Ground-state phase diagram of the hard-core lattice gas on the triangular lattice

The infinite triangular lattice consists of the integer points (x, y), with metric R² = x² + xy + y². Each site has an occupation n = 0 or 1, and H = Σ V nᵢnⱼ − Σ μ nᵢ, counting each pair once, with couplings labelled by symmetry class. No two particles may form a pair of class 1, 2 or 3.

class | R² | example | pairs per site
1 | 1 | (0,0) to (1,0) | 3
2 | 3 | (0,0) to (1,1) | 3
3 | 4 | (0,0) to (2,0) | 3
5 | 9 | (0,0) to (3,0) | 3
6 | 12 | (0,0) to (2,2) | 3

Bound the ground-state energy per site, E₀, for all real V₅, V₆ and μ.

With spatial averages θ = ⟨n⟩ and P = ⟨nᵢnⱼ⟩, the energy per site is E = −μθ + 3V₅P₅ + 3V₆P₆. An inequality that holds in every state of a small cluster can be averaged over all the cluster's symmetry images. That makes it a linear constraint on these moments in any configuration, periodic or not. Below, a, b, c, … are the values on a cluster's sites, in order, and brackets give the classes of their pairs.

On the right triangle a (−2,0), b (1,0), c (0,2) [bc excluded; ab in class 5; ac in 6], the integer N = b+c−a has ⟨N⟩ = θ and ⟨N²⟩ = 3θ − 2P₅ − 2P₆, so N(N−1) ≥ 0 gives L₁ = θ − P₅ − P₆ ≥ 0.
On the 11-site cluster a (2,−1), b (0,0), c (1,0), d (2,0), e (3,0), f (0,1), g (1,1), k (2,1), l (0,2), m (1,2), o (2,2), add these lines, whose means follow the arrows:
  b + o − (a + c + d + e + f + g + k + l + m) → −7θ
  −(ao + be) → −2P₅
  −3bo → −3P₆
  al + am + ef + el − (bk + bm + co + fo) → 0, in a further class 4, with R² = 7
Over 23 allowed states the least sum is −1, so L₂ = 1 − 7θ − 2P₅ − 3P₆ ≥ 0.
On a (0,−1), b (1,−1), c (2,−1), d (−1,0), e (0,0), f (1,0), g (2,0), k (−1,1), l (0,1), m (1,1), o (2,1), p (−1,2), r (0,2), s (1,2), add:
  2(a + d + o + s) − 2(b + c + e + f + g + k + l + m + p + r) → −12θ
  2cp − 2(ar + bs + dg + ko) → −6P₅
  −6(ao + ds) → −12P₆
  2(bp + br + ck + cr + gk + gp) + ap + cd + cs + op − 2(ag + am + bo + dm + dr + eo + es + ks) → 0, in class 4
Over 48 allowed states the least sum is −2, so L₃ = 1 − 6θ − 3P₅ − 6P₆ ≥ 0.

These, with the obvious P₅ ≥ 0 and P₆ ≥ 0, enclose a polytope with 5 vertices. As E is linear, its least value at a vertex bounds E₀ from below.

vertex | k with Lₖ = 0 | θ | P₅ | P₆ | E
I | 1 | 0 | 0 | 0 | 0
II | 2 | 1/7 | 0 | 0 | −μ/7
III | 2, 3 | 1/8 | 0 | 1/24 | (V₆ − μ)/8
IV | 1, 2, 3 | 1/9 | 1/9 | 0 | (3V₅ − μ)/9
V | 1, 3 | 1/12 | 0 | 1/12 | (3V₆ − μ)/12

Periodic structures realize these:
I: the empty lattice.
II: particles only where 2x − y ≡ 0 mod 7 (7-site √7×√7 cell).
III: particles only where 2x − y ≡ 0 mod 8 (8-site cell).
IV: particles only at (0,0), with periods (3,0), (0,3) (9-site 3×3 cell).
V: particles only at (0,0), with periods (2,2), (−2,4) (12-site 2√3×2√3 cell).

As all 5 are realized, the bound is always exact. A realized vertex is a ground state wherever no adjacent vertex (in brackets) is lower:
I: μ ≤ 0 (II), 3V₅ ≥ μ (IV), 3V₆ ≥ μ (V).
II: μ ≥ 0 (I), 7V₆ + μ ≥ 0 (III), 21V₅ + 2μ ≥ 0 (IV).
III: 7V₆ + μ ≤ 0 (II), 24V₅ + μ ≥ 9V₆ (IV), 3V₆ + μ ≥ 0 (V).
IV: μ ≥ 3V₅ (I), 21V₅ + 2μ ≤ 0 (II), 9V₆ ≥ 24V₅ + μ (III), 9V₆ + μ ≥ 12V₅ (V).
V: μ ≥ 3V₆ (I), 3V₆ + μ ≤ 0 (III), 12V₅ ≥ 9V₆ + μ (IV).

The last table starts from the box in which each moment has its own range, and admits the Lₖ by cluster size. It counts the region's vertices and those that a structure realizes. The searches whose results were kept took 0.1 s, with candidate clusters and inequalities already listed.

inequalities | vertices | realized | relative volume
none | 8 | 1 | 4190
up to 3 sites | 4 | 1 | 698
up to 11 sites | 4 | 3 | 1.11
up to 14 sites | 5 | 5 | 1.00